Temple and Lehmann bounds for a sum of inverse powers in two dimensions, |m| = 1

In the continuum in two dimensions, H = −∇² + V(r) (ħ = 1, mass ½), with V(r) = −1/√r − 6/r. Bound the lowest level E with |m| = 1, using N-term polynomials in r times r^(3/2) e^(−2r) or in r² times r^(3/2) e^(−r²) as reduced radial functions. Errors are relative to the binding energy.

Bounds are rounded outwards (lower ones down, upper ones up), and Temple's parameter ρ is rounded down. Errors and the gap come from the printed numbers.

Temple's bound, E ≥ ⟨H⟩ − σ²/(ρ − ⟨H⟩) with σ² = ⟨H²⟩ − ⟨H⟩², follows from (H − E)(H − ρ) ≥ 0. It needs a ρ above ⟨H⟩ and no higher than the rest of this sector's spectrum. Interval arithmetic shows V ≥ −0.3677 − 6.68/r. That Coulomb potential, a constant plus −b/r with b = 6.68, adds −b²/(2n + 3)² to that constant for n nodes. It therefore has its second level at −0.3677 − (6.68/5)² ≈ −2.153, so take ρ = −2.2. For reference, node counting gives −5.12664954 < E < −5.12664952. The tables give the N-term Ritz upper bound, that state's variance and Temple bound, and Lehmann's lower bound. Brackets give errors from the middle of the node count's interval.

For u = r^(3/2) e^(−2r), Hu/u = −1/√r − 4. ⟨1/√r⟩ = 5√π/8 ≈ 1.1077837, so ⟨H⟩ ≈ −5.1077837. The square is 1/r + 8/√r + 16, so ⟨H²⟩ ≈ 1.33333 + 8.86227 + 16.00000 ≈ 26.19560 and σ² ≈ 0.10615. Temple subtracts 0.10615/2.9078 ≈ 0.03651.
With u normalized and ru added, the matrices of 1, H and H² are S ≈ [[1, 1], [1, 1.25]], H ≈ [[−5.10778, −4.96931], [−4.96931, −5.09047]] and G ≈ [[26.1956, 25.6407], [25.6407, 28.616]]. From the unrounded entries, Ritz's equation is λ² + 6.1463308λ + 5.2279753 ≈ 0. Lehmann's bound, the best Temple bound in the span, is the root below ρ of det(G − ρH − λ(H − ρS)), here λ² − 4.8540367λ − 51.186982 ≈ 0.
N | Ritz | its σ² | its Temple bound | Lehmann
1 | −5.1077 (0.37%) | 0.106 | −5.145 (0.36%) | −5.145 (0.36%)
2 | −5.126545 (0.0020%) | 0.00865 | −5.1296 (0.058%) | −5.1280 (0.026%)
3 | −5.126587 (0.0012%) | 0.00542 | −5.1285 (0.036%) | −5.12723 (0.011%)
4 | −5.126635 (0.00028%) | 0.00207 | −5.12735 (0.014%) | −5.12691 (0.0051%)
6 | −5.1266480 (0.000030%) | 0.000520 | −5.12683 (0.0035%) | −5.126722 (0.0014%)
8 | −5.12664921 (6.2×10⁻⁶%) | 0.000208 | −5.126721 (0.0014%) | −5.126679 (0.00057%)
At N = 8 (0.1 s), the Ritz state's innermost 1% of probability carries 95% of σ², and its outermost 1% carries under 1%. The node count's ρ = −2.11 would take Lehmann's bound to −5.126678 (0.00056%).

For u = r^(3/2) e^(−r²), Hu/u = −6/r − 1/√r + 8 − 4r². ⟨1/r⟩ = √2 √π/2 ≈ 1.253314, ⟨1/√r⟩ ≈ 1.092956 and ⟨r²⟩ = 1, so ⟨H⟩ ≈ −4.61284. The square is 36/r² + 12/r^(3/2) − 95/r − 16/√r + 64 + 48r + 8r^(3/2) − 64r² + 16r⁴, so ⟨H²⟩ ≈ 72.00000 + 18.29257 − 119.06484 − 17.48729 + 64.00000 + 45.11931 + 7.65069 − 64.00000 + 24.00000 ≈ 30.510 and σ² ≈ 9.232. Temple subtracts 9.232/2.413 ≈ 3.826.
Adding r²u gives S ≈ [[1, 1], [1, 1.5]], H ≈ [[−4.61284, −4.59625], [−4.59625, −4.36485]] and G ≈ [[30.5104, 25.8844], [25.8844, 30.3245]]. From the unrounded entries, Ritz's equation is λ² + 4.18323λ − 1.98227 ≈ 0. Lehmann's is λ² + 1.23213λ − 54.5800 ≈ 0.
N | Ritz | its σ² | its Temple bound | Lehmann
1 | −4.61 (10%) | 9.23 | −8.44 (65%) | −8.44 (65%)
2 | −4.61 (10%) | 9.29 | −8.47 (65%) | −8.03 (57%)
3 | −4.92 (4.0%) | 7.56 | −7.70 (50%) | −6.71 (31%)
4 | −4.94 (3.6%) | 7.72 | −7.76 (51%) | −6.63 (29%)
6 | −5.027 (1.9%) | 6.849 | −7.45 (45%) | −6.14 (20%)
8 | −5.062 (1.3%) | 6.15 | −7.22 (41%) | −5.88 (15%)
At N = 8 (0.2 s), the Ritz state's innermost 1% of probability carries 75% of σ², and its outermost 1% carries 1%.

With ρ = −2.2, the tables give at best −5.126679 ≤ E ≤ −5.12664921, a gap of 0.00058%.